Free energy of a three-state model with exclusions on the square lattice

Each site of the infinite square lattice is in one of the states a, b, c. Nearest neighbours may not form the pair cc, in either order. The states have activities (1, 2, 1). Bound κ = lim Z^(1/N), where Z sums these weights on a rectangle of N sites with free boundaries. The free energy per site is −kT ln κ.

Bounds are rounded outwards (lower ones down, upper ones up), and the gaps between them come from the printed numbers.

Let λₙ and μₙ be the growth factors of Z per row on an open strip and on a cylinder, with rows of n sites. Building Z column by column instead uses a matrix S that is symmetric, because the weights are mirror symmetric. Rayleigh's principle for S, with half of a strip as trial vector, gives κ^(n−m) ≥ λₙ/λₘ for odd m < n, and tr Sⁿ gives κⁿ ≤ μₙ for even n (Calkin–Wilf).

Each growth factor is the top eigenvalue of a transfer matrix T. Rows equivalent under spatial symmetry form one class, as do those joined by a slash, which continue alike. Entry (i, j) sums the weights of all rows of class j that can follow one of class i. Rows that are forbidden, or that nothing can follow, are left out.

Strip of 1, on a, b, c: T = [1 2 1; 1 2 1; 1 2 0] has the characteristic factor x² − 3x − 3, so λ₁ = (3 + √21)/2 ≈ 3.7913.
Strip of 2, on aa/ab/bb, ac/bc: T = [9 6; 9 3], so λ₂ = 6 + 3√7 ≈ 13.937. Closing it changes nothing, so μ₂ = λ₂.
Strip of 3, on aaa/aab/aba/abb/bab/bbb, aac/abc/bac/bbc, aca/acb/bcb, cac/cbc: T = [27 18 9 3; 27 9 9 0; 27 18 0 3; 27 0 9 0] maps (28, 23, 24, 19) to (1443, 1179, 1227, 972), so 1227/24 ≤ λ₃ ≤ 1443/28. Numerically, λ₃ ≈ 51.397.
Cylinder of 3, on aaa/aab/abb/bbb, aac/abc/bbc: T = [27 27; 27 18], so μ₃ = (45 + 9√37)/2 ≈ 49.872.
Strip of 4, on aaaa/aaab/aaba/aabb/abab/abba/abbb/baab/babb/bbbb, aaac/aabc/abac/abbc/baac/babc/bbac/bbbc, aaca/aacb/abca/abcb/acab/acbb/bacb/bbcb, acac/acbc/bcac/bcbc, caac/cabc/cbbc: T = [81 54 54 18 9; 81 27 54 9 0; 81 54 27 9 9; 81 27 27 9 0; 81 0 54 0 0] maps (33, 27, 28, 23, 22) to (6255, 5121, 5292, 4365, 4185), so 5292/28 ≤ λ₄ ≤ 4185/22. Numerically, λ₄ ≈ 189.47.
Cylinder of 4, on aaaa/aaab/aabb/abab/abbb/bbbb, aaac/aabc/abac/abbc/abcb/bbbc, acac/acbc/bcbc: T = [81 108 18; 81 81 9; 81 54 9] maps (57, 48, 41) to (10539, 8874, 7578), so 7578/41 ≤ μ₄ ≤ 10539/57. Numerically, μ₄ ≈ 184.88.

Each eigenvalue lies between a Rayleigh quotient and the largest ratio (Tv)ᵢ/vᵢ of a positive vector (Collatz–Wielandt), and what follows uses those enclosures unrounded, or the exact values. The table takes the best m, and gives the least gap so far in ln κ over the estimated entropy, Δ ≈ 0.908 per site.
n | m | κ ≥ | κ ≤ | gap/Δ | time
2 | 1 | 3.6761 | 3.7333 | 1.7% | <0.01 s
3 | 1 | 3.6819 | – | 1.5% | <0.01 s
4 | 3 | 3.68651 | 3.68743 | 0.027% | <0.01 s
5 | 3 | 3.68657 | – | 0.026% | <0.01 s
6 | 5 | 3.686625 | 3.686648 | 0.00069% | <0.01 s
7 | 5 | 3.686626 | – | 0.00066% | <0.01 s
8 | 7 | 3.68662668 | 3.68662738 | 2.1×10⁻⁵% | 0.08 s
9 | 7 | 3.68662668 | – | 2.1×10⁻⁵% | 0.07 s
10 | 9 | 3.686626695 | 3.686626720 | 7.5×10⁻⁷% | 0.8 s

Parity matters here: λ₃/λ₂ = 3.6877 exceeds κ and μ₃^(1/3) = 3.6809 is below κ.

Altogether 1.3047118651 ≤ ln κ ≤ 1.3047118720. With all weights raised to the powers 1 ∓ 0.0002, μ₁₀ gives κ ≤ 3.686334423 and κ ≤ 3.686919056. As ln κ is convex in that power, chords to κ ≥ 3.686626695 bound its slope, the mean log weight per site: 0.396410 ≤ ⟨ln w⟩ ≤ 0.396500. So the entropy has 0.908211 ≤ ln κ − ⟨ln w⟩ ≤ 0.908302.